Closed-walk bounds for the Γ-matrix Kitaev model on a 2/5-depleted square lattice, K = (3, 2, 3, 1)

Spins 3/2, each with five anticommuting Hermitian matrices Γ that square to 1, sit on an infinite square lattice with 2/5 of its sites removed. Its 2D cell has six sites (A, B, C1, C2, D1, D2), and B(−1,0) is B shifted by (−1,0) cells. Each cell's seven bonds form four symmetry classes:
class 1, K₁ = 3: A–B, A–B(−1,0) (making chains)
class 2, K₂ = 2: C1–D1, C2–D2 (making dimers)
class 3, K₃ = 3: D1–D2(0,1) (making dimers)
class 4, K₄ = 1: A–C1, A–C2 (making three-site paths)
A site uses a different Γ for each of its bonds in H = Σ K ΓᵢΓⱼ. Bound the ground-state energy per site, e, without assuming a flux sector.

Bounds are rounded outwards (lower ones down, upper ones up). Gaps come from the printed bounds.

Kitaev's mapping turns H into free Majorana fermions with conserved bond signs uᵢⱼ = −uⱼᵢ = ±1. For the best signs, e = −⟨|ε|⟩/2, averaged over the eigenvalues ε of Mᵢⱼ = iKuᵢⱼ. Row sums show |ε| ≤ 8. The moments μₙ = ⟨εⁿ⟩ count closed walks, and odd loops cancel against their reverses. Let w₁, w₂ be the mean product of iu around these loops, from −1 (π flux) to 1:
w₁: A–B–A(1,0)–C1(1,0)–D1(1,0)–D2(1,1)–C2(1,1)–A(1,1)–B(0,1)–A(0,1)–C2(0,1)–D2(0,1)–D1–C1, one 14-site loop a cell
w₂: A–B–A(1,0)–B(1,0)–A(2,0)–C1(2,0)–D1(2,0)–D2(2,1)–C2(2,1)–A(2,1)–B(1,1)–A(1,1)–B(0,1)–A(0,1)–C2(0,1)–D2(0,1)–D1–C1, one 18-site loop a cell
With ΣK² = 20 at A, 18 at B, 5 at C1 and 13 at D1,
  μ₂ = 37/3
  μ₄ = 835/3
  μ₆ = 22609/3
  μ₈ = 686695/3
  μ₁₀ = 22452577/3
  μ₁₂ = 767583397/3
  μ₁₄ = 26948630137/3 + 54432w₁
  μ₁₆ = 961754805511/3 + 7091712w₁
  μ₁₈ = 34693123955761/3 + 564980832w₁ + 5668704w₂

Cauchy–Schwarz gives e ≥ −√μ₂/2 ≥ −1.7560. An even polynomial that touches t = |ε| from above at 2 and 5 uses more:
  5900 + 2211t² − 68t⁴ + t⁶ − 6860t = (t − 2)²(t − 5)²(59 + 14t + t²) ≥ 0.
Averaging gives 6860⟨|ε|⟩ ≤ 65336/3 for any flux. So e ≥ −8167/5145 > −1.5874.

For a trial sector, take u = 1 along each bond as listed, but −1 on A–B(−1,0), repeated in every cell. Then w₁ = 1 and w₂ = 1, and this sector has μ₄ = 835/3 and μ₆ = 22609/3. Hölder's inequality gives e ≤ −√(μ₂³/μ₄)/2 ≤ −1.2980, and polynomials under |ε| of degree 8, 12, 16, 20 and 60 give −1.4041, −1.4432, −1.4743, −1.4883 and −1.5076. An uncertified band sum is −1.5086.

Any even polynomial above |ε| on [0, 8] bounds e from below once every loop is given its worst flux. A linear program picks one of each degree, and Sturm's theorem checks it. The last two columns describe the uncertified optimum.
degree | loop types | e ≥ | relative gap to −1.5076 | touches at t | w₁, w₂
2 | 0 | −1.7560 | 16% | 3.5 | –
4 | 0 | −1.6821 | 12% | 3.1, 8.0 | –
6 | 0 | −1.5831 | 5.0% | 2.1, 5.3 | –
8 | 0 | −1.5664 | 3.9% | 1.9, 5.1, 8.0 | –
10 | 0 | −1.5252 | 1.2% | 1.2, 4.1, 6.0 | –
12 | 0 | −1.5223 | 0.98% | 1.1, 4.0, 5.9, 8.0 | –
14 | 1 | −1.5167 | 0.60% | 1.0, 3.8, 4.9, 6.1 | 1
16 | 1 | −1.5159 | 0.55% | 1.0, 3.7, 4.7, 6.0, 8.0 | 1
18 | 2 | −1.5132 | 0.37% | 0.9, 2.8, 4.1, 5.5, 6.1 | 1, 1
20 | 2 | −1.5128 | 0.34% | 0.9, 2.7, 4.1, 5.4, 6.1, 8.0 | 1, 1

The best lower bound is the table's entry for degree 20, from a separate polynomial that isn't printed. So −1.5128 ≤ e ≤ −1.5076. The 0.0052 between the bounds is too wide for this energy argument to fix the sign of w₁ or w₂.